Lowest level of a polyomino of 13 squares with free, attractive and hard walls

A B · · ·
C D E F G
H I J · ·
K L M · ·

In the union of these 13 unit squares, a particle has the energy ∫|∇ψ|² + ∮αψ², so that ∂ψ/∂n + αψ = 0 on the boundary. Here α = ∞ (hard, ψ = 0) along the right of B; α = −1.5 along the bottom of FG; and α = 0 (free, or Neumann) on every other wall. Bound the lowest eigenvalue λ, in the continuum, and decide its sign. How does λ respond to a change of one wall?

Bounds are rounded outwards (lower ones down, upper ones up). Gaps come from the printed numbers.

Along a straight run of squares, the energy per unit probability is at least the lowest level of an interval with the same length and end coefficients.

direction | runs | length | α at the ends | level ≥
along x | AB | 2 | 0, ∞ | 0.616
along x | CDEFG | 5 | 0, 0 | 0
along x | HIJ, KLM | 3 | 0, 0 | 0
along y | ACHK, BDIL | 4 | 0, 0 | 0
along y | EJM | 3 | 0, 0 | 0
along y | F, G | 1 | −1.5, 0 | −2.631

No square's two runs are cheaper than F's, so slicing gives λ ≥ −2.631.

From above, try a piecewise bilinear ψ with these corner values:

 0  0  0  ·  ·  ·
 0  0  0  3  5  7
 0  0  0  3 15 19
 0  0  0  0  ·  ·
 0  0  0  0  ·  ·

Summed over A to M, ∫|∇ψ|² = (0 + 0 + 0 + 0 + 54 + 544 + 784 + 0 + 0 + 36 + 0 + 0 + 0)/6 = 709/3 and ∫ψ² = (0 + 0 + 0 + 0 + 108 + 1768 + 5152 + 0 + 0 + 36 + 0 + 0 + 0)/36 = 1766/9. The integral of ψ² is 1150/3 where α = −1.5. So λ ≤ −1524/883 ≤ −1.725.

Hersch's method gives each shared edge its own number p, and adds p∫ψ² over that edge to the energy on one side and −p∫ψ² on the other, which changes nothing in total. Each square then separates into intervals with these Robin coefficients at their ends (α at walls), and λ is at least the lowest square's level. The table gives each interval's two coefficients and its ground state, with rounded constants and coordinates measured within the square, and adds up the exact levels, each rounded down.

square | x ends: ground state | y ends: ground state | level ≥
A | (0, −1.31): cosh(1.46x) | (−0.11, 0): cosh(0.338(1−y)) | −2.131 − 0.115 = −2.246
B | (1.31, ∞): sin(2.12(1−x)) | (−2.57, 0): cosh(2.60(1−y)) | 4.509 − 6.753 = −2.244
C | (0, −1.39): cosh(1.53x) | (−0.01, 0.11): cos(0.309y + 0.032) | −2.334 + 0.095 = −2.239
D | (1.39, −2.06): cosh(2.07x + 0.81) | (0.56, 2.57): sin(1.43(1−y) + 0.51) | −4.297 + 2.056 = −2.241
E | (2.06, −1.83): sinh(1.82x + 1.4) | (1.78, 0): cos(1.04(1−y)) | −3.328 + 1.084 = −2.244
F | (1.83, −0.44): sin(0.629x + 0.33) | (−1.5, 0): cosh(1.62(1−y)) | 0.396 − 2.631 = −2.235
G | (0.44, 0): cos(0.618(1−x)) | (−1.5, 0): cosh(1.62(1−y)) | 0.382 − 2.631 = −2.249
H | (0, −1.53): cosh(1.65x) | (0.55, 0.01): cos(0.689y − 0.67) | −2.716 + 0.474 = −2.242
I | (1.53, −1.51): sinh(1.51x + 2.5) | (1.36, −0.56): sin(0.174y + 0.13) | −2.278 + 0.030 = −2.248
J | (1.51, 0): cos(0.990(1−x)) | (1.51, −1.78): cosh(1.79y + 1.2) | 0.980 − 3.199 = −2.219
K | (0, −1.06): cosh(1.25x) | (0, −0.55): cosh(0.817y) | −1.562 − 0.668 = −2.230
L | (1.06, −0.51): sin(0.0891x + 0.084) | (0, −1.36): cosh(1.50y) | 0.007 − 2.256 = −2.249
M | (0.51, 0): cos(0.659(1−x)) | (0, −1.51): cosh(1.63y) | 0.433 − 2.659 = −2.226

Hence λ ≥ −2.249, set by G and L. Subdividing tightens this. Each row below uses the optimal p on its grid for the lower bound, and Rayleigh–Ritz with piecewise biquadratic functions for the upper one. The best trial state's kinetic energy is 1.87. Graded parts grow as 1:3:5:… from both ends.

parts per side | numbers p | functions | lower | upper | gap/kinetic energy | time
1 | 17 | 68 | −2.244 | −2.180 | 3.4% | 6 ms
2 equal | 86 | 240 | −2.223 | −2.198 | 1.3% | 20 ms
4 graded | 380 | 896 | −2.2102 | −2.2035 | 0.36% | 30 ms
8 graded | 1592 | 3456 | −2.2064 | −2.2045 | 0.10% | 0.1 s
16 graded | 6512 | 13568 | −2.20523 | −2.20471 | 0.028% | 0.6 s

The attraction pulls λ below zero, which the bilinear trial state is the first to prove.

With a single wall changed, the same two methods give these enclosures of λ, for seven of the eight walls.

wall | α | lower | upper
right of B | ∞ → 0 | −2.207 | −2.205
bottom of FG | −1.5 → 0 | 0.0975 | 0.1016
bottom of KLM | 0 → ∞ | −2.206 | −2.204
right of G | 0 → ∞ | −1.006 | −1.001
top of EFG | 0 → ∞ | −1.207 | −1.206
right of JM | 0 → ∞ | −2.162 | −2.151
top of AB | 0 → ∞ | −2.206 | −2.204